Testing twelve moments of four fermion modes

The c are fermion operators, and n = c†c. Does any state have these means?
  (a) ⟨n₁⟩ = 0.5, ⟨n₂⟩ = 0.8, ⟨n₃⟩ = 0.1, ⟨n₄⟩ = 0.5, ⟨n₁n₃⟩ = 0, ⟨n₂n₃⟩ = 0.1, ⟨n₂n₄⟩ = 0.4, ⟨c†₁c₂⟩ = 0.2, ⟨c†₃c₄⟩ = −0.2, ⟨n₂c†₃c₄⟩ = −0.2, ⟨n₃c†₁c₂⟩ = 0, ⟨c†₁c†₃c₄c₂⟩ = −0.2
  (b) ⟨n₁⟩ = 0.14, ⟨n₂⟩ = 0.76, ⟨n₃⟩ = 0.34, ⟨n₄⟩ = 0.46, ⟨n₁n₃⟩ = 0, ⟨n₂n₃⟩ = 0.32, ⟨n₂n₄⟩ = 0.32, ⟨c†₁c₂⟩ = −0.32, ⟨c†₃c₄⟩ = 0.22, ⟨n₂c†₃c₄⟩ = 0.32, ⟨n₃c†₁c₂⟩ = −0.1, ⟨c†₁c†₃c₄c₂⟩ = −0.1
  (c) ⟨n₁⟩ = 0.8, ⟨n₂⟩ = 0.5, ⟨n₃⟩ = 0.5, ⟨n₄⟩ = 0.1, ⟨n₁n₃⟩ = 0.4, ⟨n₂n₃⟩ = 0.1, ⟨n₂n₄⟩ = 0, ⟨c†₁c₂⟩ = −0.1, ⟨c†₃c₄⟩ = 0, ⟨n₂c†₃c₄⟩ = −0.2, ⟨n₃c†₁c₂⟩ = −0.2, ⟨c†₁c†₃c₄c₂⟩ = 0
  (d) ⟨n₁⟩ = 0.64, ⟨n₂⟩ = 0.34, ⟨n₃⟩ = 0.36, ⟨n₄⟩ = 0.66, ⟨n₁n₃⟩ = 0.32, ⟨n₂n₃⟩ = 0.02, ⟨n₂n₄⟩ = 0.32, ⟨c†₁c₂⟩ = 0.4, ⟨c†₃c₄⟩ = 0.4, ⟨n₂c†₃c₄⟩ = 0.08, ⟨n₃c†₁c₂⟩ = 0.08, ⟨c†₁c†₃c₄c₂⟩ = 0.32

(a) For A = x₁·c†₁c†₃ + x₂·c†₂c†₃ + x₃·c†₂c†₄ with real x, every state has ⟨A†A⟩ = xᵀMx ≥ 0 (the Q condition). Here Mᵢⱼ is the real part of ⟨Oᵢ†Oⱼ⟩, for the operators O in A. The given means are real, so the adjoint of each operator has the same mean:
  M₁₁ = 1 − ⟨n₁⟩ − ⟨n₃⟩ + ⟨n₁n₃⟩; M₁₂ = −⟨c†₁c₂⟩ + ⟨n₃c†₁c₂⟩; M₁₃ = ⟨c†₁c†₃c₄c₂⟩
  M₂₂ = 1 − ⟨n₂⟩ − ⟨n₃⟩ + ⟨n₂n₃⟩; M₂₃ = −⟨c†₃c₄⟩ + ⟨n₂c†₃c₄⟩
  M₃₃ = 1 − ⟨n₂⟩ − ⟨n₄⟩ + ⟨n₂n₄⟩
With the given numbers, M = [[0.4, −0.2, −0.2], [−0.2, 0.2, 0], [−0.2, 0, 0.1]]. No principal 2 × 2 minor is negative. Completing squares,
  10xᵀMx = 2(−x₁ + x₂)² + 2(x₁ − x₃)² − x₃².

The squared forms are independent, so a negative coefficient makes xᵀMx negative for some x, and no state has these means. For example, A = c†₁c†₃ + c†₂c†₃ + c†₂c†₄ demands 3 − ⟨n₁⟩ − 2⟨n₂⟩ − 2⟨n₃⟩ − ⟨n₄⟩ − 2⟨c†₁c₂⟩ − 2⟨c†₃c₄⟩ + ⟨n₁n₃⟩ + ⟨n₂n₃⟩ + ⟨n₂n₄⟩ + 2⟨n₂c†₃c₄⟩ + 2⟨n₃c†₁c₂⟩ + 2⟨c†₁c†₃c₄c₂⟩ ≥ 0, but 3 − 0.5 − 2·0.8 − 2·0.1 − 0.5 − 2·0.2 − 2·(−0.2) + 0.1 + 0.4 + 2·(−0.2) + 2·(−0.2) = −0.1.

(b) With the given numbers, M = [[0.52, 0.22, −0.1], [0.22, 0.22, 0.1], [−0.1, 0.1, 0.1]]. Completing squares,
  50xᵀMx = 5(−x₁ + x₂ + x₃)² + (2/3)(8x₁ + 3x₂)² − (65/3)x₁².

No state has these means: A = c†₁c†₃ − c†₂c†₃ + 2c†₂c†₄ demands 6 − ⟨n₁⟩ − 5⟨n₂⟩ − 2⟨n₃⟩ − 4⟨n₄⟩ + 2⟨c†₁c₂⟩ + 4⟨c†₃c₄⟩ + ⟨n₁n₃⟩ + ⟨n₂n₃⟩ + 4⟨n₂n₄⟩ − 4⟨n₂c†₃c₄⟩ − 2⟨n₃c†₁c₂⟩ + 4⟨c†₁c†₃c₄c₂⟩ ≥ 0, but 6 − 0.14 − 5·0.76 − 2·0.34 − 4·0.46 + 2·(−0.32) + 4·0.22 + 0.32 + 4·0.32 − 4·0.32 − 2·(−0.1) + 4·(−0.1) = −0.1.

(c) With the given numbers, M = [[0.1, −0.1, 0], [−0.1, 0.1, −0.2], [0, −0.2, 0.4]]. Completing squares,
  10xᵀMx = (x₁ − x₂)² + (−x₂ + 2x₃)² − x₂².

No state has these means: A = c†₁c†₃ + 2c†₂c†₃ + c†₂c†₄ demands 6 − ⟨n₁⟩ − 5⟨n₂⟩ − 5⟨n₃⟩ − ⟨n₄⟩ − 4⟨c†₁c₂⟩ − 4⟨c†₃c₄⟩ + ⟨n₁n₃⟩ + 4⟨n₂n₃⟩ + ⟨n₂n₄⟩ + 4⟨n₂c†₃c₄⟩ + 4⟨n₃c†₁c₂⟩ + 2⟨c†₁c†₃c₄c₂⟩ ≥ 0, but 6 − 0.8 − 5·0.5 − 5·0.5 − 0.1 − 4·(−0.1) + 0.4 + 4·0.1 + 4·(−0.2) + 4·(−0.2) = −0.3.

(d) With the given numbers, M = [[0.32, −0.32, 0.32], [−0.32, 0.32, −0.32], [0.32, −0.32, 0.32]]. Completing squares,
  25xᵀMx = 8(x₁ − x₂ + x₃)².

No square has a negative coefficient, which proves nothing by itself. But the means are those of 4|1010⟩ + 4|1001⟩ + |0110⟩ + 4|0101⟩ + |0011⟩ (created in the order of the modes), of squared norm 50.